A wire network of eight cells at flux 2/5 per square

· · 1 · · ·
· · 2 3 3 ·
4 5 2 2 6 7
8 · · 2 · ·

Equal digits mark the unit squares of one cell, and thin wires follow the cells' outlines. With f = 2/5 flux quanta per square, bound the lowest eigenvalue λ of (−i d/ds − a)², where a is the vector potential along a wire and junctions are Kirchhoff. In a superconductor, λ sets the Little–Parks shift of Tc.

Bounds are rounded outwards (lower ones down, upper ones up). Percentages come from the printed bounds.

From the picture's lower left corner, the junctions are at A(2, 3), B(3, 3), C(1, 2), D(2, 2), E(4, 2), F(5, 2), G(0, 1), H(1, 1), I(2, 1), J(4, 1), K(5, 1). A ring of length P whose flux is δ from an integer costs at least (2πδ/P)². Share out each wire's kinetic energy among rings:

cells enclosed | wires | P | flux | level | share | share×level ≥
1 | AB AB′ | 4 | 2/5 | π²/25 | 1/6 | 0.0657
2 | AB AD BE DI EJ IJ | 10 | 8/5 | 4π²/625 | 1/3 | 0.0210
3 | BE BF EF | 6 | 4/5 | π²/225 | 1/3 | 0.0146
4 | CG CH GH | 4 | 2/5 | π²/25 | 1/6 | 0.0657
5 | CD CH DI HI | 4 | 2/5 | π²/25 | 1/6 | 0.0657
6 | EF EJ FK JK | 4 | 2/5 | π²/25 | 1/6 | 0.0657
7 | FK FK′ | 4 | 2/5 | π²/25 | 1/6 | 0.0657
8 | GH GH′ | 4 | 2/5 | π²/25 | 1/6 | 0.0657
2, 3 | AB AD BF DI EF EJ IJ | 12 | 12/5 | π²/225 | 1/3 | 0.0146
2, 5, 6 | AB AD BE CD CH EF FK HI IJ JK | 14 | 12/5 | 4π²/1225 | 1/6 | 0.0053
3, 6, 7 | BE BF EJ FK′ JK | 10 | 8/5 | 4π²/625 | 1/6 | 0.0105
1, 2, 3, 6, 7 | AB′ AD BF DI FK′ IJ JK | 16 | 18/5 | π²/400 | 1/6 | 0.0041

No wire's shares may exceed 1 in all, and each wire collects share×level from every ring through it. The phase θ is for later.

wire | cells beside it | ℓ | θ = 2πf∫x dy | share used | cost per probability
AB | 1, 2 | 1 | 0 | 1 | 0.0657 + 0.0210 + 0.0146 + 0.0053 = 0.1066
AB′ | 1 | 3 | −4π/5 | 1/3 | 0.0657 + 0.0041 = 0.0698
AD | 2 | 1 | −8π/5 | 1 | 0.0210 + 0.0146 + 0.0053 + 0.0041 = 0.0450
BE | 2, 3 | 2 | −12π/5 | 1 | 0.0210 + 0.0146 + 0.0053 + 0.0105 = 0.0514
BF | 3 | 3 | −4π | 1 | 0.0146 + 0.0146 + 0.0105 + 0.0041 = 0.0438
CD | 5 | 1 | 0 | 1/3 | 0.0657 + 0.0053 = 0.0710
CG | 4 | 2 | 0 | 1/6 | 0.0657
CH | 4, 5 | 1 | −4π/5 | 1/2 | 0.0657 + 0.0657 + 0.0053 = 0.1367
DI | 2, 5 | 1 | −8π/5 | 1 | 0.0210 + 0.0657 + 0.0146 + 0.0041 = 0.1054
EF | 3, 6 | 1 | 0 | 1 | 0.0146 + 0.0657 + 0.0146 + 0.0053 = 0.1002
EJ | 2, 6 | 1 | −16π/5 | 1 | 0.0210 + 0.0657 + 0.0146 + 0.0105 = 0.1118
FK | 6, 7 | 1 | −4π | 1/2 | 0.0657 + 0.0657 + 0.0053 = 0.1367
FK′ | 7 | 3 | −24π/5 | 1/2 | 0.0657 + 0.0105 + 0.0041 = 0.0803
GH | 4, 8 | 1 | 0 | 1/3 | 0.0657 + 0.0657 = 0.1314
GH′ | 8 | 3 | 4π/5 | 1/6 | 0.0657
HI | 5 | 1 | 0 | 1/3 | 0.0657 + 0.0053 = 0.0710
IJ | 2 | 4 | 4π/5 | 1 | 0.0210 + 0.0146 + 0.0053 + 0.0041 = 0.0450
JK | 6 | 1 | 0 | 2/3 | 0.0657 + 0.0053 + 0.0105 + 0.0041 = 0.0856

The cheapest wire bounds the whole, so λ ≥ 0.0438, set by BF. From above, London's trial state has constant modulus. If its phase winds (0, 2, 1, 1, 0, 0, 0, 0) times around the cells, its loop currents 2πj obey Kirchhoff's equations, with lengths as resistances and winding − flux as the source:

4j₁ − j₂ = −2/5
−j₁ + 10j₂ − 2j₃ − j₅ − j₆ = 2 − 8/5
−2j₂ + 6j₃ − j₆ = 1 − 4/5
4j₄ − j₅ − j₈ = 1 − 2/5
−j₂ − j₄ + 4j₅ = −2/5
−j₂ − j₃ + 4j₆ − j₇ = −2/5
−j₆ + 4j₇ = −2/5
−j₄ + 4j₈ = −2/5

Thus j ≈ (−0.096346, 0.014616, 0.017406, 0.115330, −0.067514, −0.124794, −0.131199, −0.071168), and Σj×(right side) ≈ 0.27493. Times 4π², over the total length 31, this gives λ ≤ 0.3502. The windings (0, 2, 1, 1, 0, 0, 1, 0) give the next-lowest value, 0.3579.

Solving on each wire gives an exact count. The levels below k² number Σ⌊kℓ/π⌋ plus the negative pivots of the Hermitian matrix with diagonal Σ cot kℓ and off-diagonals −Σexp(iθ)/sin kℓ.

Here every kℓ is below π, so only the pivots count.

k | pivots, A to K | count
0.4794 | 3.98, 2.34, 4.55, 3.28, 3.86, 2.14, 2.32, 4.29, 1.25, 0.810, 0.0030 | 0
0.4795 | 3.98, 2.34, 4.55, 3.28, 3.86, 2.14, 2.32, 4.29, 1.25, 0.807, −0.0076 | 1

The count gives 0.229824 ≤ λ ≤ 0.229921. The rings reach 19% of that upper bound, and London's exceeds it by 52%.

The three methods at this and other fields:

flux f | rings' bound, best shares | λ | London's bound | windings
1/20 | 0.0118 | 0.0223 to 0.0224 | 0.0228 | (0, 0, 0, 0, 0, 0, 0, 0)
1/10 | 0.0332 | 0.0605 to 0.0606 | 0.0646 | (0, 1, 0, 0, 0, 0, 0, 0)
1/5 | 0.0388 | 0.135 to 0.136 | 0.158 | (0, 1, 0, 0, 0, 0, 0, 0)
3/10 | 0.0583 | 0.200 to 0.201 | 0.277 | (0, 1, 1, 0, 0, 0, 0, 0)
2/5 | 0.0462 | 0.229824 to 0.229921 | 0.351 | (0, 2, 1, 1, 0, 0, 0, 0)
1/2 | 0.0685 | 0.215 to 0.216 | 0.393 | (0, 2, 1, 1, 0, 1, 0, 0)